An off-centre donor in a flat parabolic dot and a perpendicular magnetic field

The confinement has ω_x = 4 and ω_y = 4, and B = 1 lies along z. In effective atomic units and without spin, H = ½(p + A)² + 8(x − 2)² + 8y² − 1/r, with A = (−½y, ½x). Enclose E, the lowest level, in the 2D continuum.

Bounds, including intermediate ones, are rounded outwards (lower ones down, upper ones up). Gaps and percentages come from the printed numbers.

Expanded, H = H₀ − 1/r with H₀ = ½p² + 8.125r² − 32x + ½L_z + 32. Its normal modes have Ω⁴ − 33Ω² + 256 = 0, or Ω = 3.531 and 4.531. So its spectrum starts at E₀ ≈ 4.031.

By the diamagnetic inequality, 0.36(p + A)² − 1/r ≥ −2/0.72. The rest of H is at least 2.1212, so E ≥ −0.6566. Giving 0.285p² to the attraction puts its level n = 1/2 at −2/0.57. Then H₀ − 0.285p² has Ω⁴ − 14.475Ω² + 45.394 = 0, or Ω = 2.1434 and 3.1434; and a classical minimum of −0.67681, so it's at least 1.9665. Together, E ≥ −1.5423. From above, the trial function e^(−λr) with n, m = 1/2, 0 has ⟨H⟩ = 0.5λ² − 2λ + 32 + 12.1875/λ², and λ = 2.9 gives E ≤ 31.8542.

To prove E ≥ ε, show that H − ε has no negative eigenvalue. For a share t of the kinetic energy, write H − ε = [t(p² + λ²)/2 − 1/r] + W. The bracket is diagonal in the Sturmians, which are Coulomb functions with the common exponent λ and ⟨1/r⟩ = 1. Its entries are tλn − 1, with n = radial nodes + |m| + ½, so only the first few are negative. If W ≥ 0, then W ≥ WP(PWP)⁻¹PW for any projector P (Aronszajn), and with P on a few Sturmians that leaves a finite matrix. For one function φ, with w = ⟨s, Wφ⟩ on each Sturmian s, the determinant changes sign, so that one negative eigenvalue is lifted, if ⟨φ, Wφ⟩ + Σw²/(tλn − 1) < 0. Sturmians left out of a table have w = 0.

Take t = 0.2, λ = 4.5 and ε = 1.4. Then H₀ − 0.1p² has Ω⁴ − 26.5Ω² + 162.5625 = 0, or Ω = 3.10555 and 4.10555; and a classical minimum of −32/255, so it's at least 3.4800. That is at least ε + tλ²/2 = 3.425, so W ≥ 0. For the single Sturmian φ with n, m = 1/2, 0, which L_z annihilates,
  Wφ = [1.8/r + 20.475 + 8.125r² − 32x]φ.
The table has each operator's element between s and φ at λ = 1. By scaling, w is their sum with the weights 20.475/4.5 = 4.55, 8.125/4.5³ ≈ 0.089163 and −32/4.5² ≈ −1.5802, plus 1.8 for s = φ.
s (n, m) | overlap | r² | x | w | tλn − 1 | w²/(tλn − 1)
1/2, 0 | 1/2 | 3/4 | 0 | 4.142 | −0.55 | −31.19
3/2, 0 | −1/2 | −9/4 | 0 | −2.476 | 0.35 | 17.52
3/2, 1 | 0 | 0 | 3√2/8 | −0.8380 | 0.35 | 2.006
3/2, −1 | 0 | 0 | 3√2/8 | −0.8380 | 0.35 | 2.006
5/2, 0 | 0 | 9/4 | 0 | 0.2006 | 1.25 | 0.032
5/2, 1 | 0 | 0 | −√6/8 | 0.4838 | 1.25 | 0.1872
5/2, −1 | 0 | 0 | −√6/8 | 0.4838 | 1.25 | 0.1872
7/2, 0 | 0 | −3/4 | 0 | −0.06687 | 2.15 | 0.0021
The last column and ⟨φ, Wφ⟩ = 4.142 add up to −5.1 < 0. That lifts the bracket's only negative entry, so E ≥ 1.4.

Now P takes all Sturmians with n ≤ N. The upper bound is Rayleigh–Ritz's in the same shells, with its own λ, and both are checked in interval arithmetic.
N | functions | λ | t | lower | upper | gap/binding | seconds, given λ
1/2 | 1 | 5 | 0.17 | 1.4 | 32 | 60 | 0.01
3/2 | 4 | 4.5 | 0.11 | 2.6 | 20 | 34 | 0.01
5/2 | 9 | 4 | 0.085 | 3.12 | 11.7 | 17 | 0.02
9/2 | 25 | 4 | 0.056 | 3.43 | 6.3 | 5.6 | 0.02
13/2 | 49 | 5 | 0.0356 | 3.49 | 4.6 | 2.2 | 0.03
19/2 | 100 | 5 | 0.0342 | 3.516 | 3.70 | 0.36 | 0.07
27/2 | 196 | 6 | 0.0249 | 3.51964 | 3.5290 | 0.018 | 0.2
39/2 | 400 | 8 | 0.01479 | 3.520419 | 3.520460 | 8.0e-5 | 2
51/2 | 676 | 8 | 0.01478 | 3.5204267 | 3.5204318 | 1.0e-5 | 4
With E₀ ≈ 4.03112887, the binding energy obeys 0.5106970 ≤ E₀ − E ≤ 0.5107022, and relative gaps use its lower end. The earlier lower bounds fall short of the best upper one by 818% (diamagnetic inequality), 991% (shared kinetic energy) and 415% (one-function projection). For a host like GaN (mass 0.22, permittivity 9.5) the energy unit is 66.3 meV, so this level lies about 33.9 meV below E₀ at 126 T.

Keeping only the lowest angular momenta, at N = 27/2 and the same λ, with t searched afresh:
max abs(m) | its weight in ψ at N = 51/2 (uncertified) | lower | upper
0 | 0.1138 | 1.5 | 32
1 | 0.2190 | 2.6 | 18
2 | 0.1950 | 3.02 | 10.0
3 | 0.1599 | 3.24 | 6.9
4 | 0.1202 | 3.37 | 5.4

The best Ritz function's moments (uncertified), with the first trial's in brackets, are ⟨1/r⟩ ≈ 0.513 (5.80), ⟨x²⟩ ≈ 4.06 (0.0892), ⟨y²⟩ ≈ 0.124 (0.0892), ⟨x⟩ ≈ 1.98 (0) and ⟨L_z⟩ ≈ −1.97 (0).

Varying the offset, which leaves E₀ the same:
offset | binding at least | at most
0.2 | 4.22294 | 4.22296
1.2 | 0.91897 | 0.91898
2 | 0.51069 | 0.51071
2.6 | 0.3863 | 0.3893

The lowest level of H + gx is concave in g, and its slope is the mean ⟨x⟩. So the chords between lower bounds at ±g and E ≤ 3.5204318 enclose that mean.
g | lower at g | lower at −g | mean ≥ | ≤
10 | 20.1343720 | −19.4801700 | 1.66 | 2.31
1 | 5.4718064 | 1.5053963 | 1.951 | 2.016
0.1 | 3.7184309 | 3.3217854 | 1.9799 | 1.9865